LiBe⁵⁺ at a bond length of 0.32: a lower bound from the local energy of a Jastrow function, built term by term from a shortlist

Two electrons move around these fixed nuclei, with positions (x, y, z) in bohr:
  1: charge 4 at (0, 0, −0.095)
  2: charge 3 at (0, 0, 0.225)
E is the ground-state energy. In atomic units, without the constant repulsion between the nuclei, H = −∇²/2 + V, where ∇ acts on the coordinates of both electrons, u is the distance between them, and V is 1/u plus the sum over electrons and nuclei of −(charge)/(distance). Write Δ for ∇².
A variational calculation with many Gaussians gives −31.629, a little above E (computed). The task is to prove a lower bound without a basis set.

Terms that are alike share a coefficient, and are written as sums:
  Σ is over all the nuclei
  Σ_A is over nucleus 1
  Σ_B is over nucleus 2
  Σ_K is over the pair (1, 2), 0.32 apart
Inside a sum, a is an electron's distance from the first nucleus and b from the second. So |∇a| = 1 and Δa = 2/a, and c = ∇a·∇b is the cosine of the angle between the directions to the two nuclei. Also r² = x² + y² + z². A term for one electron stands for its sum over both.
Terms for both electrons depend on u and, inside a sum, on the electrons' distances a₁ and a₂ from the nucleus, on Hylleraas's coordinates s = a₁ + a₂ and t = a₁ − a₂, and on the scalar product h of their positions measured from it. In those terms p = a₁a₂, and c is instead h/p, the cosine of the angle between the electrons. Then
  |∇s|² = 2, |∇t|² = 2, |∇u|² = 2, |∇h|² = (s² + t²)/2, ∇s·∇t = 0, ∇s·∇u = s(1 − c)/u, ∇s·∇h = sc, ∇t·∇u = t(1 + c)/u, ∇t·∇h = −tc, ∇u·∇h = −u, Δs = 2s/p, Δt = −2t/p, Δu = 4/u, Δh = 0.
They may also use w = z/(0.1 + r²), with a subscript for the electron.

The local energy of φ = exp(−S) is
  W = Hφ/φ = V + ΔS/2 − |∇S|²/2.
For any state ψ, integration by parts gives ⟨ψ|H − W|ψ⟩ = ∫|∇ψ − ψ∇φ/φ|²/2 ≥ 0, so E ≥ inf W (Barta's inequality). Here S must be finite inside the region. It may have cusps, but no kink across a surface, which would add a delta function to W. W is concave in the coefficients of S, so optimizing them is a convex problem with one constraint for each configuration, and only a few constraints are active. Adding a multiple of f to S changes W at the rate Δf/2 − ∇S·∇f. It can raise the best bound by at most its coefficient times the sum of these rates, weighted by the active constraints' Lagrange multipliers. Limits are for ε → 0⁺. Where W diverges, the constraint is that its leading coefficient is not negative, and the rates are those of that coefficient. The rates use the printed coefficients. Multipliers and optimized values are only computed. The multipliers add up to 1, apart from those where W diverges, and negligible ones are left out. “Proved” means that W ≥ the bound was verified for all configurations by interval arithmetic on boxes, with 1/r as a coordinate far away, and with each pole bounded through its coefficient. In six dimensions that is costly, so only the last S is proved. To keep it affordable, the optimization holds the coefficient of each pole at a nucleus above 0.048, and that of 1/u above 0.15. The proved bound is rounded down, and the gaps and the final percentage come from the printed energies.

Start with S = α Σ_A(a) + β Σ_B(a), a product of orbitals on all the nuclei. W's poles at the nuclei must not be negative, so α ≥ 4 and β ≥ 3. But far away all the ∇a are parallel, so |∇S|² tends to at least 98, and the best bound is only −49. S needs each cusp only near its own nucleus.

The first new term comes from a scan of logarithms and reciprocals of sums over the nuclei, with constants sized from the charges and the variational calculation. Every candidate in turn is added, with all the coefficients roughly optimized, and one is picked by how much of the gap to the computed E it closes, with a penalty for its length. The other candidates shown are sampled afterwards, favouring those that gain, but leaving out any that beat it or nearly tie.

Round 1. About 60 candidates are tried for a term γf, including these:
  f = ln(Σ(exp(−4a))), for which, with m for the sum, ∇m = Σ((−4 exp(−4a))∇a), Δm = Σ((16 − 8/a) exp(−4a)) and Δf = Δm/m − |∇m|²/m².
  f = ln(Σ(1/(1 + a)²)), for which, with m for the sum, ∇m = Σ((−2/(1 + a)³)∇a), Δm = Σ(6/(1 + a)⁴ − 4/(a(1 + a)³)) and Δf = Δm/m − |∇m|²/m².
  f = ln(Σ(1/(1 + a)⁴)), for which, with m for the sum, ∇m = Σ((−4/(1 + a)⁵)∇a), Δm = Σ(20/(1 + a)⁶ − 8/(a(1 + a)⁵)) and Δf = Δm/m − |∇m|²/m².
  f = 1/Σ(1/(1 + a)), for which, with m for the sum, ∇m = Σ((−1/(1 + a)²)∇a), Δm = Σ(2/(1 + a)³ − 2/(a(1 + a)²)) and Δf = 2|∇m|²/m³ − Δm/m².
  f = ln(1.5 Σ_A(exp(−3a)) + Σ_B(exp(−3a))).
With all the coefficients optimized again:
  f | best γ | bound
  ln(Σ(exp(−4a))) | −0.79 | −33.5
  ln(Σ(1/(1 + a)²)) | −3.5 | −37.1
  ln(Σ(1/(1 + a)⁴)) | −1.1 | −35.8
  1/Σ(1/(1 + a)) | 16 | −33.8
  ln(1.5 Σ_A(exp(−3a)) + Σ_B(exp(−3a))) | −1.4 | −33.3
Keep ln(1.5 Σ_A(exp(−3a)) + Σ_B(exp(−3a))), so that S = α Σ_A(a) + β Σ_B(a) + γ ln(1.5 Σ_A(exp(−3a)) + Σ_B(exp(−3a))).
Refined further, the optimum has γ ≈ −1.41, β ≈ 0.391 and α ≈ 0.672, and before rounding gives inf W ≈ −33.3 (computed), which leaves a gap of 1.7 to the computed E.
At the optimum, the active constraints are:
  (1) electron 1 at (0.244, 0, 0.052), 0.28 from nucleus 1; electron 2 at (−0.244, 0, 0.054), 0.29 from nucleus 1; u ≈ 0.49: multiplier 0.79
  (2) electron 1 at (−0.016, 0, −0.177), 0.084 from nucleus 1; electron 2 at (0.048, 0, 0.339), 0.12 from nucleus 2; u ≈ 0.52: multiplier 0.21
  (3) electron 1 at (ε, 0, −0.095), on nucleus 1; electron 2 at (0.01, 0, 0.43), 0.21 from nucleus 2; u ≈ 0.53: εW → α − 2.39γ − 4 (to three digits), multiplier 0.11

Later terms often gain nothing until others are there, so a larger search, which is not shown, first makes a shortlist. From about 220 simple terms, sized in the same way, it adds many to S, picking each to reduce the mean square of W's shortfall below a goal near the computed E. It then drops the least useful of them until 10 are left, and repeats the adding and dropping twice more.
The later rounds go back to the S of round 1, and only decide in what order to add these terms, and when to stop. Each optimizes roughly with every unused one, then fully with the three that look best, and keeps the best of those. Their pairs are tried too, and the best pair is kept instead if it does clearly better and none of the three gains much alone. Only then are the pairs shown, without near-ties. A few other terms are drawn at random for comparison. They are never kept, and are left out if they nearly tie with the best of the three, or beat it.

Round 2. The shortlist has 10 candidates for a term δf, and these look best:
  f = u/(1 + u), Δf = 4/(u(1 + u)) − 8/(1 + u)² + 4u/(1 + u)³.
  f = Σ_B(u/(0.5 + s)), Δf = Σ_B(4/(u(0.5 + s)) − 2s(1 − c)/(u(0.5 + s)²) − 2su/(p(0.5 + s)²) + 4u/(0.5 + s)³).
  f = Σ_B(u/(1 + s)²), Δf = Σ_B(4/(u(1 + s)²) − 4s(1 − c)/(u(1 + s)³) − 4su/(p(1 + s)³) + 12u/(1 + s)⁴).
Others, for comparison:
  f = Σ(u/(1 + s)), Δf = Σ(4/(u(1 + s)) − 2s(1 − c)/(u(1 + s)²) − 2su/(p(1 + s)²) + 4u/(1 + s)³).
  f = Σ_B(t²/(1 + s)²), Δf = Σ_B(4/(1 + s)² − 4t²/(p(1 + s)²) − 4st²/(p(1 + s)³) + 12t²/(1 + s)⁴).
  f = Σ_K(ln(0.02 + ab)), Δf = Σ_K(2a/(b(0.02 + ab)) + 2b/(a(0.02 + ab)) + 2c/(0.02 + ab) − a²/(0.02 + ab)² − b²/(0.02 + ab)² − 2abc/(0.02 + ab)²).
  f = Σ(ln(1 + s + u)), Δf = Σ(4/(u(1 + s + u)) + 2s/(p(1 + s + u)) − 4/(1 + s + u)² − 2s(1 − c)/(u(1 + s + u)²)).
With all the coefficients optimized again:
  f | rates at (1), (2), (3) | weighted sum | best δ | bound
  u/(1 + u) | −2.8, −3.4, 0 | −2.9 | −0.34 | −32.52
  Σ_B(u/(0.5 + s)) | −5.0, −7.4, 0 | −5.5 | −0.15 | −32.65
  Σ_B(u/(1 + s)²) | −2.2, −3.4, 0 | −2.5 | −0.36 | −32.63
  Σ(u/(1 + s)) | −6.7, −11, −0.23 | −7.6 | −0.11 | −32.68
  Σ_B(t²/(1 + s)²) | 0.78, −0.41, 0 | 0.53 | 0.10 | −33.26
  Σ_K(ln(0.02 + ab)) | −17, 20, 16 | −7.5 | no gain (meaning under about 1% of what is left to gain)
  Σ(ln(1 + s + u)) | −6.9, −6.4, 0.49 | −6.7 | −0.12 | −32.70
Keep u/(1 + u), so that S = α Σ_A(a) + β Σ_B(a) + γ ln(1.5 Σ_A(exp(−3a)) + Σ_B(exp(−3a))) + δu/(1 + u).
Refined further, the optimum has δ ≈ −0.32, γ ≈ −1.42, β ≈ 0.414 and α ≈ 0.725, and before rounding gives inf W ≈ −32.52 (computed), which leaves a gap of 0.89.
At the optimum, the active constraints are:
  (1) electron 1 at (0.146, 0, −0.077), 0.15 from nucleus 1; electron 2 at (0.209, 0, 0.305), 0.22 from nucleus 2; u ≈ 0.39: multiplier 0.96
  (2) electron 1 at (0.17, 0, −0.01), 0.19 from nucleus 1; electron 2 at (0.8, 0, 0.27), 0.80 from nucleus 2; u ≈ 0.69: multiplier 0.04

Round 3. The shortlist has nine candidates for a term ηf, and these look best:
  f = Σ_B(ln(0.2 + a²)), Δf = Σ_B(6/(0.2 + a²) − 4a²/(0.2 + a²)²).
  f = Σ_A(t²/(0.3 + u)), Δf = Σ_A(4/(0.3 + u) − 4t²/(p(0.3 + u)) − 4t²(2 + c)/(u(0.3 + u)²) + 4t²/(0.3 + u)³).
  f = (w₁ − w₂)².
Another, for comparison:
  f = z²/√(0.05 + r²), Δf = −7z²/((0.05 + r²)√(0.05 + r²)) + 3r²z²/((0.05 + r²)²√(0.05 + r²)) + 2/√(0.05 + r²).
With all the coefficients optimized again:
  f | rates at (1), (2) | weighted sum | best η | bound
  Σ_B(ln(0.2 + a²)) | 3.6, −4.4 | 3.3 | 0.024 | −32.46
  Σ_A(t²/(0.3 + u)) | −2.6, −8.0 | −2.8 | −0.031 | −32.49
  (w₁ − w₂)² | −47, 62 | −43 | −0.0011 | −32.50
  z²/√(0.05 + r²) | −0.31, 4.1 | −0.13 | no gain
Some pairs, as ηf + ζg:
  f | g | best η, ζ | bound
  Σ_A(t²/(0.3 + u)) | (w₁ − w₂)² | −0.039, −0.0016 | −32.40
  Σ_B(ln(0.2 + a²)) | Σ_A(t²/(0.3 + u)) | 0.059, −0.042 | −32.36
  Σ_B(ln(0.2 + a²)) | (w₁ − w₂)² | 0.019, −0.00024 | −32.46
Keep Σ_B(ln(0.2 + a²)) and Σ_A(t²/(0.3 + u)), so that S = α Σ_A(a) + β Σ_B(a) + γ ln(1.5 Σ_A(exp(−3a)) + Σ_B(exp(−3a))) + δu/(1 + u) + η Σ_B(ln(0.2 + a²)) + ζ Σ_A(t²/(0.3 + u)).
Refined further, the optimum has ζ ≈ −0.0407, η ≈ 0.0577, δ ≈ −0.369, γ ≈ −1.43, β ≈ 0.322 and α ≈ 0.648, and before rounding gives inf W ≈ −32.36 (computed), which leaves a gap of 0.73.
At the optimum, the active constraints are:
  (1) electron 1 at (0.165, 0, 0.187), 0.17 from nucleus 2; electron 2 at (0.166, 0, −0.138), 0.17 from nucleus 1; u ≈ 0.33: multiplier 0.451
  (2) electron 1 at (0.135, 0, −0.113), 0.14 from nucleus 1; electron 2 at (0.369, 0, 0.171), 0.37 from nucleus 2; u ≈ 0.37: multiplier 0.35
  (3) electron 1 at (0.3, 0, 0.02), 0.32 from nucleus 1; electron 2 at (−0.3, 0, 0.02), 0.32 from nucleus 1; u ≈ 0.60: multiplier 0.19
  (4) electron 1 at (0.16, 0, −0.14), 0.17 from nucleus 1; electron 2 at (0.17, 0, 0.19), 0.17 from nucleus 2; u ≈ 0.33: multiplier 0.009
  (5) electron 1 at (ε, 0, 0.225), on nucleus 2; electron 2 at (0.51, 0, −0.02), 0.52 from nucleus 1; u ≈ 0.57: εW → β − 1.91γ − 3 (to three digits), multiplier 0.68

Round 4. The shortlist has seven candidates for a term κf, and these look best:
  f = (w₁ − w₂)².
  f = z/(0.2 + r²), Δf = 8r²z/(0.2 + r²)³ − 10z/(0.2 + r²)².
  f = Σ_K(ab/(0.2 + a + b)), Δf = Σ_K(2a/(b(0.2 + a + b)) + 2b/(a(0.2 + a + b)) + 2c/(0.2 + a + b) − 2a(2 + c)/(0.2 + a + b)² − 2b(2 + c)/(0.2 + a + b)² + 4ab(1 + c)/(0.2 + a + b)³).
Another, for comparison:
  f = Σ_K(ln(0.02 + (a − b)²)), Δf = Σ_K(4(a − b)/(a(0.02 + (a − b)²)) − 4(a − b)/(b(0.02 + (a − b)²)) + 4(1 − c)/(0.02 + (a − b)²) + 8(a − b)²(c − 1)/(0.02 + (a − b)²)²).
With all the coefficients optimized again:
  f | rates at (1), (2), (3), (4), (5) | weighted sum | best κ | bound
  (w₁ − w₂)² | −150, −40, 55, −150, 0 | −73 | −0.0011 | −32.32
  z/(0.2 + r²) | 1.9, 11, −0.80, 2.8, 0 | 4.6 | 0.010 | −32.33
  Σ_K(ab/(0.2 + a + b)) | 0.38, −0.42, −1.5, 0.38, 0.62 | 0.16 | 0.21 | −32.35
  Σ_K(ln(0.02 + (a − b)²)) | −41, −19, 68, −42, −5.2 | −16 | no gain
Some pairs, as κf + νg:
  f | g | best κ, ν | bound
  z/(0.2 + r²) | Σ_K(ab/(0.2 + a + b)) | 0.039, 0.80 | −32.18
  (w₁ − w₂)² | z/(0.2 + r²) | −0.00083, 0.0039 | −32.32
  (w₁ − w₂)² | Σ_K(ab/(0.2 + a + b)) | −0.0016, 0.68 | −32.22
Keep z/(0.2 + r²) and Σ_K(ab/(0.2 + a + b)), so that S = α Σ_A(a) + β Σ_B(a) + γ ln(1.5 Σ_A(exp(−3a)) + Σ_B(exp(−3a))) + δu/(1 + u) + η Σ_B(ln(0.2 + a²)) + ζ Σ_A(t²/(0.3 + u)) + κz/(0.2 + r²) + ν Σ_K(ab/(0.2 + a + b)).
Refined further, the optimum has ν ≈ 0.795, κ ≈ 0.0389, ζ ≈ −0.0562, η ≈ 0.126, δ ≈ −0.382, γ ≈ −1.12, β ≈ 0.506 and α ≈ 0.893, and before rounding gives inf W ≈ −32.18 (computed), which leaves a gap of 0.55.
At the optimum, the active constraints are:
  (1) electron 1 at (0.13, 0, 0.15), 0.15 from nucleus 2; electron 2 at (0.3, 0, −0.28), 0.35 from nucleus 1; u ≈ 0.46: multiplier 0.8
  (2) electron 1 at (0, 0, −0.18), 0.085 from nucleus 1; electron 2 at (0, 0, −0.52), 0.43 from nucleus 1; u ≈ 0.34: multiplier 0.12
  (3) electron 1 at (0.11, 0, −0.09), 0.11 from nucleus 1; electron 2 at (0.38, 0, 0.19), 0.38 from nucleus 2; u ≈ 0.39: multiplier 0.05
  (4) electron 1 at (0.11, 0, −0.09), 0.11 from nucleus 1; electron 2 at (0.13, 0, 0.17), 0.14 from nucleus 2; u ≈ 0.26: multiplier 0.03
  (5) electron 1 at (ε², 0, −0.095), on nucleus 1; electron 2 at (0.8ε, 0, −0.095 − 0.6ε), on nucleus 1; u → 0: ε²W → α − 2.39γ + 0.615ν − 4 (to three digits), multiplier 0.4

Round 5. The shortlist has five candidates for a term τf, and these look best:
  f = Σ(t²/(0.3 + u)²), Δf = Σ(4/(0.3 + u)² − 4t²/(p(0.3 + u)²) − 8t²(2 + c)/(u(0.3 + u)³) + 12t²/(0.3 + u)⁴).
  f = Σ_B(u/(1 + s)²).
  f = (w₁ − w₂)².
Others, for comparison:
  f = Σ_B(u²/(0.2 + s)²), Δf = Σ_B(12/(0.2 + s)² − 8s(1 − c)/(0.2 + s)³ − 4su²/(p(0.2 + s)³) + 12u²/(0.2 + s)⁴).
  f = Σ_K(ln(0.05 + ab)), Δf = Σ_K(2a/(b(0.05 + ab)) + 2b/(a(0.05 + ab)) + 2c/(0.05 + ab) − a²/(0.05 + ab)² − b²/(0.05 + ab)² − 2abc/(0.05 + ab)²).
  f = z²/√(0.2 + r²), Δf = −7z²/((0.2 + r²)√(0.2 + r²)) + 3r²z²/((0.2 + r²)²√(0.2 + r²)) + 2/√(0.2 + r²).
With all the coefficients optimized again:
  f | rates at (1), (2), (3), (4), (5) | weighted sum | best τ | bound
  Σ(t²/(0.3 + u)²) | −8.6, −30, −9.7, −6.4, 0 | −11 | −0.031 | −32.06
  Σ_B(u/(1 + s)²) | 0.12, 1.9, 1.2, 1.7, 0 | 0.44 | 0.097 | −32.14
  (w₁ − w₂)² | −110, 22, −21, −140, 0 | −91 | −0.0015 | −32.07
  Σ_B(u²/(0.2 + s)²) | 3.2, 4.3, 5.1, 8.5, 0 | 3.6 | 0.022 | −32.11
  Σ_K(ln(0.05 + ab)) | −4.3, 8.7, 1.5, 22, 6.4 | 0.90 | 0.021 | −32.17
  z²/√(0.2 + r²) | −0.67, −9.1, 2.1, 2.1, 0 | −1.5 | −0.025 | −32.15
Keep Σ(t²/(0.3 + u)²), so that S = α Σ_A(a) + β Σ_B(a) + γ ln(1.5 Σ_A(exp(−3a)) + Σ_B(exp(−3a))) + δu/(1 + u) + η Σ_B(ln(0.2 + a²)) + ζ Σ_A(t²/(0.3 + u)) + κz/(0.2 + r²) + ν Σ_K(ab/(0.2 + a + b)) + τ Σ(t²/(0.3 + u)²).
Refined further, the optimum has τ ≈ −0.0309, ν ≈ 0.923, κ ≈ 0.0503, ζ ≈ −0.0405, η ≈ 0.174, δ ≈ −0.394, γ ≈ −1.07, β ≈ 0.445 and α ≈ 0.927, and before rounding gives inf W ≈ −32.06 (computed), which leaves a gap of 0.43.
At the optimum, the active constraints are:
  (1) electron 1 at (0.22, 0, −0.12), 0.22 from nucleus 1; electron 2 at (−0.06, 0, 0.65), 0.43 from nucleus 2; u ≈ 0.82: multiplier 0.48
  (2) electron 1 at (0.125, 0.001, 0.19), 0.13 from nucleus 2; electron 2 at (0.126, 0, −0.053), 0.13 from nucleus 1; u ≈ 0.24: multiplier 0.35
  (3) electron 1 at (0.38, 0, 0.04), 0.40 from nucleus 1; electron 2 at (−0.38, 0, 0.04), 0.40 from nucleus 1; u ≈ 0.76: multiplier 0.13
  (4) electron 1 at (0.05, 0, 0.01), 0.12 from nucleus 1; electron 2 at (−0.08, 0, 0.12), 0.13 from nucleus 2; u ≈ 0.17: multiplier 0.04
  (5) electron 1 at (ε, 0, 0.225), on nucleus 2; electron 2 at (0.2/ε, 0, −1/ε), far away: εW → β − 1.91γ + 0.615ν − 3 (to three digits), multiplier 0.072
  (6) electron 1 at (ε², 0, −0.095), on nucleus 1; electron 2 at (0.8ε, 0, −0.095 − 0.6ε), on nucleus 1; u → 0: ε²W → α − 2.39γ + 0.615ν − 4 (to three digits), multiplier 0.83

Round 6. The shortlist has four candidates for a term ξf, and these look best:
  f = Σ(t²/(0.2 + s)²), Δf = Σ(4/(0.2 + s)² − 4t²/(p(0.2 + s)²) − 4st²/(p(0.2 + s)³) + 12t²/(0.2 + s)⁴).
  f = Σ_B(u/(1 + s)²).
  f = (w₁ − w₂)².
Another, for comparison:
  f = Σ_K(1/(0.02 + ab)), Δf = Σ_K(−2a/(b(0.02 + ab)²) − 2b/(a(0.02 + ab)²) − 2c/(0.02 + ab)² + 2a²/(0.02 + ab)³ + 2b²/(0.02 + ab)³ + 4abc/(0.02 + ab)³).
With all the coefficients optimized again:
  f | rates at (1), (2), (3), (4), (5), (6) | weighted sum | best ξ | bound
  Σ(t²/(0.2 + s)²) | 2.8, 4.3, 3.8, 8.9, 0, 0 | 3.7 | 0.026 | −31.99
  Σ_B(u/(1 + s)²) | −0.77, 2.2, −1.3, 3.2, 0, 0 | 0.36 | 0.046 | −32.05
  (w₁ − w₂)² | −20, −55, 33, 110, 0, 0 | −20 | −0.0019 | −32.05
  Σ_K(1/(0.02 + ab)) | 290, 280, 220, −650, −800, −800 | −480 | −0.000038 | −32.05
Keep Σ(t²/(0.2 + s)²), so that S = α Σ_A(a) + β Σ_B(a) + γ ln(1.5 Σ_A(exp(−3a)) + Σ_B(exp(−3a))) + δu/(1 + u) + η Σ_B(ln(0.2 + a²)) + ζ Σ_A(t²/(0.3 + u)) + κz/(0.2 + r²) + ν Σ_K(ab/(0.2 + a + b)) + τ Σ(t²/(0.3 + u)²) + ξ Σ(t²/(0.2 + s)²).
Refined further, the optimum has ξ ≈ 0.026, τ ≈ −0.0376, ν ≈ 0.891, κ ≈ 0.0469, ζ ≈ −0.0536, η ≈ 0.164, δ ≈ −0.42, γ ≈ −1.1, β ≈ 0.446 and α ≈ 0.881, and before rounding gives inf W ≈ −31.99 (computed), which leaves a gap of 0.36.
At the optimum, the active constraints with the largest multipliers, apart from those where W diverges, are:
  (1) electron 1 at (0.17, 0, −0.11), 0.17 from nucleus 1; electron 2 at (−0.11, 0, 0.68), 0.47 from nucleus 2; u ≈ 0.84: multiplier 0.304
  (2) electron 1 at (0.14, 0.001, −0.079), 0.14 from nucleus 1; electron 2 at (0.177, 0, 0.156), 0.19 from nucleus 2; u ≈ 0.24: multiplier 0.3
  (3) electron 1 at (0.39, 0, 0.04), 0.41 from nucleus 1; electron 2 at (−0.39, 0, 0.04), 0.41 from nucleus 1; u ≈ 0.78: multiplier 0.16
  (4) electron 1 at (0.124, 0, 0.173), 0.13 from nucleus 2; electron 2 at (0.003, 0.001, −0.493), 0.40 from nucleus 1; u ≈ 0.68: multiplier 0.14

Round 7. The shortlist has three candidates for a term θf:
  f = Σ_B(u/(1 + s)²).
  f = (w₁ − w₂)².
  f = Σ_B(u/(0.5 + s)).
Others, for comparison:
  f = ln(Σ(1/(0.1 + a²))), for which, with m for the sum, ∇m = Σ((−2a/(0.1 + a²)²)∇a), Δm = Σ(8a²/(0.1 + a²)³ − 6/(0.1 + a²)²) and Δf = Δm/m − |∇m|²/m².
  f = Σ_A(√(0.2 + a²)), Δf = Σ_A(3/√(0.2 + a²) − a²/((0.2 + a²)√(0.2 + a²))).
With all the coefficients optimized again:
  f | best θ | bound
  Σ_B(u/(1 + s)²) | no gain
  (w₁ − w₂)² | −0.0012 | −31.98
  Σ_B(u/(0.5 + s)) | no gain
  ln(Σ(1/(0.1 + a²))) | no gain
  Σ_A(√(0.2 + a²)) | no gain
Keep (w₁ − w₂)², so that S = α Σ_A(a) + β Σ_B(a) + γ ln(1.5 Σ_A(exp(−3a)) + Σ_B(exp(−3a))) + δu/(1 + u) + η Σ_B(ln(0.2 + a²)) + ζ Σ_A(t²/(0.3 + u)) + κz/(0.2 + r²) + ν Σ_K(ab/(0.2 + a + b)) + τ Σ(t²/(0.3 + u)²) + ξ Σ(t²/(0.2 + s)²) + θ(w₁ − w₂)².
Refined further, the optimum has θ ≈ −0.00119, ξ ≈ 0.0278, τ ≈ −0.0273, ν ≈ 0.969, κ ≈ 0.0378, ζ ≈ −0.0848, η ≈ 0.137, δ ≈ −0.408, γ ≈ −1.04, β ≈ 0.523 and α ≈ 0.962, and before rounding gives inf W ≈ −31.98 (computed), which leaves a gap of 0.35.
At the optimum, the active constraints with the largest multipliers, apart from those where W diverges, are:
  (1) electron 1 at (0.19, 0, −0.05), 0.20 from nucleus 1; electron 2 at (−0.3, 0, 0.55), 0.44 from nucleus 2; u ≈ 0.77: multiplier 0.53
  (2) electron 1 at (0.14, 0, −0.06), 0.14 from nucleus 1; electron 2 at (0.13, 0, 0.15), 0.15 from nucleus 2; u ≈ 0.21: multiplier 0.2
  (3) electron 1 at (0.06, 0.1, −0.04), 0.13 from nucleus 1; electron 2 at (0.14, 0, 0.1), 0.19 from nucleus 2; u ≈ 0.19: multiplier 0.12
  (4) electron 1 at (0, 0, −0.39), 0.30 from nucleus 1; electron 2 at (0, 0, 0.62), 0.40 from nucleus 2; u ≈ 1.0: multiplier 0.1

Round 8. The shortlist has two candidates for a term ωf:
  f = Σ_B(u/(0.5 + s)).
  f = Σ_B(u/(1 + s)²).
With all the coefficients optimized again:
  f | best ω | bound
  Σ_B(u/(0.5 + s)) | no gain
  Σ_B(u/(1 + s)²) | no gain
One pair, as ωf + σg:
  f | g | best ω, σ | bound
  Σ_B(u/(0.5 + s)) | Σ_B(u/(1 + s)²) | −0.11, 0.23 | −31.94
Keep Σ_B(u/(0.5 + s)) and Σ_B(u/(1 + s)²), so that S = α Σ_A(a) + β Σ_B(a) + γ ln(1.5 Σ_A(exp(−3a)) + Σ_B(exp(−3a))) + δu/(1 + u) + η Σ_B(ln(0.2 + a²)) + ζ Σ_A(t²/(0.3 + u)) + κz/(0.2 + r²) + ν Σ_K(ab/(0.2 + a + b)) + τ Σ(t²/(0.3 + u)²) + ξ Σ(t²/(0.2 + s)²) + θ(w₁ − w₂)² + ω Σ_B(u/(0.5 + s)) + σ Σ_B(u/(1 + s)²).
Refined further, the optimum has σ ≈ 0.226, ω ≈ −0.105, θ ≈ −0.00121, ξ ≈ 0.023, τ ≈ −0.0229, ν ≈ 1.04, κ ≈ 0.0431, ζ ≈ −0.0858, η ≈ 0.155, δ ≈ −0.398, γ ≈ −1.02, β ≈ 0.534 and α ≈ 0.973, and before rounding gives inf W ≈ −31.94 (computed), which leaves a gap of 0.31.

With the coefficients rounded one at a time, optimizing the rest again, and with room left for the interval arithmetic,
  S = 0.95 Σ_A(a) + 0.516 Σ_B(a) − 1.04 ln(1.5 Σ_A(exp(−3a)) + Σ_B(exp(−3a))) − 0.406u/(1 + u) + 0.155 Σ_B(ln(0.2 + a²)) − 0.08 Σ_A(t²/(0.3 + u)) + 0.043z/(0.2 + r²) + Σ_K(ab/(0.2 + a + b)) − 0.025 Σ(t²/(0.3 + u)²) + 0.024 Σ(t²/(0.2 + s)²) − 0.001(w₁ − w₂)² − 0.09 Σ_B(u/(0.5 + s)) + 0.2 Σ_B(u/(1 + s)²)
is proved to give E ≥ −31.98. Without the electrons' repulsion the energy would be −34.55 (computed), so the bound recovers about 88% of what the repulsion adds.